A waveguide of width 5 with one bulge

x | 0 | 2 | 8 | 12 | 14 | 16
ceiling | 5 | 6 | 8 | 5 | 3 | 5
floor | 0 | 0 | 0 | 0 | 0 | 0

Two hard walls run straight between these heights, and level beyond them. Bound the eigenvalues λₙ of −∇² below the continuum.

Bounds are rounded outwards (lower ones down, upper ones up), and all levels with the potential V are rounded down. Gaps and percentages come from the printed numbers.

The continuum's edge is π²/25 = 0.3947842. A cross-section of width w costs at least V = π²/w², so the lowest level of −f″ + Vf is a lower bound. Trial states f(x) times the local transverse ground state instead see W = V + (π²(a² + ab + b²)/3 + (a − b)²/4)/w², where a and b are the floor's and ceiling's slopes. So every level of −f″ + Wf is an upper bound (Born–Huang).

x | w | a, b | Ww²
0 to 2 | 5 to 6 | 0, 1/2 | 13π²/12 + 1/16 = 10.75
2 to 8 | 6 to 8 | 0, 1/3 | 28π²/27 + 1/36 = 10.26
8 to 12 | 8 to 5 | 0, −3/4 | 19π²/16 + 9/64 = 11.86
12 to 14 | 5 to 3 | 0, −1 | 4π²/3 + 1/4 = 13.41
14 to 16 | 3 to 5 | 0, 1 | 4π²/3 + 1/4 = 13.41

At the energy edge − κ², the solution that decays on the left starts with f′/f = κ. By Sturm, a level lies lower exactly if f has a node or ends with f′/f < −κ. In unit steps, integrate with each step's least V at κ = 0.41, and with its largest W at κ = 0.33. The integration carries unrounded values.

to x | w there | least V | f′/f | largest W | f′/f
1 | 11/2 | 0.326 | 0.363 | 0.430 | 0.356
2 | 6 | 0.274 | 0.302 | 0.356 | 0.314
3 | 19/3 | 0.246 | 0.247 | 0.285 | 0.239
4 | 20/3 | 0.222 | 0.194 | 0.256 | 0.168
5 | 7 | 0.201 | 0.141 | 0.231 | 0.095
6 | 22/3 | 0.184 | 0.085 | 0.209 | 0.016
7 | 23/3 | 0.168 | 0.023 | 0.191 | −0.081
8 | 8 | 0.154 | −0.050 | 0.175 | −0.215
9 | 29/4 | 0.154 | −0.131 | 0.226 | −0.354
10 | 13/2 | 0.188 | −0.196 | 0.281 | −0.557
11 | 23/4 | 0.234 | −0.236 | 0.359 | −1.067
12 | 5 | 0.299 | −0.215 | 0.474 | node
13 | 4 | 0.395 | −0.070 | 0.838 | –
14 | 3 | 0.617 | 0.295 | 1.490 | –
15 | 4 | 0.617 | 0.508 | 1.490 | –
16 | 5 | 0.395 | 0.450 | 0.838 | –

The first ends above −0.41 with no node, so no level is below 0.2266. The second has a node, so λ₁ ≤ 0.2859. These and finer steps give these levels, where with V only the first is a bound:

step | levels with V | with W
1 | 0.2331, 0.3675 | 0.2809
1/4 | 0.2431, 0.3815 | 0.2684
1/32 | 0.2462, 0.38529 | 0.2651

Cutting off a lead 1.5 widths down with a Robin wall of coefficient κ leaves a tail that costs at least its threshold minus κ². So λₙ is at least the smaller of that and the cut region's n-th level, which finite elements bound by Lehmann–Goerisch. The same functions, with tails that decay at the rate κ, give upper bounds. Binding is the edge minus the upper bound.

n | κ | lower | upper | binding/edge | gap/binding
1 | 0.3676 | 0.259586 | 0.259587 | 34.2% | 0.00074%
2 | 0.001482 | 0.3947801 | 0.3947820 | 0.00056% | 86%

Neumann cuts at x = 0 and 16 leave level 3 at or above 0.5967, so exactly two levels lie below the edge. Of the binding energy of λ₁, in steps of 1/32, V gives 110%, and W gives 96%.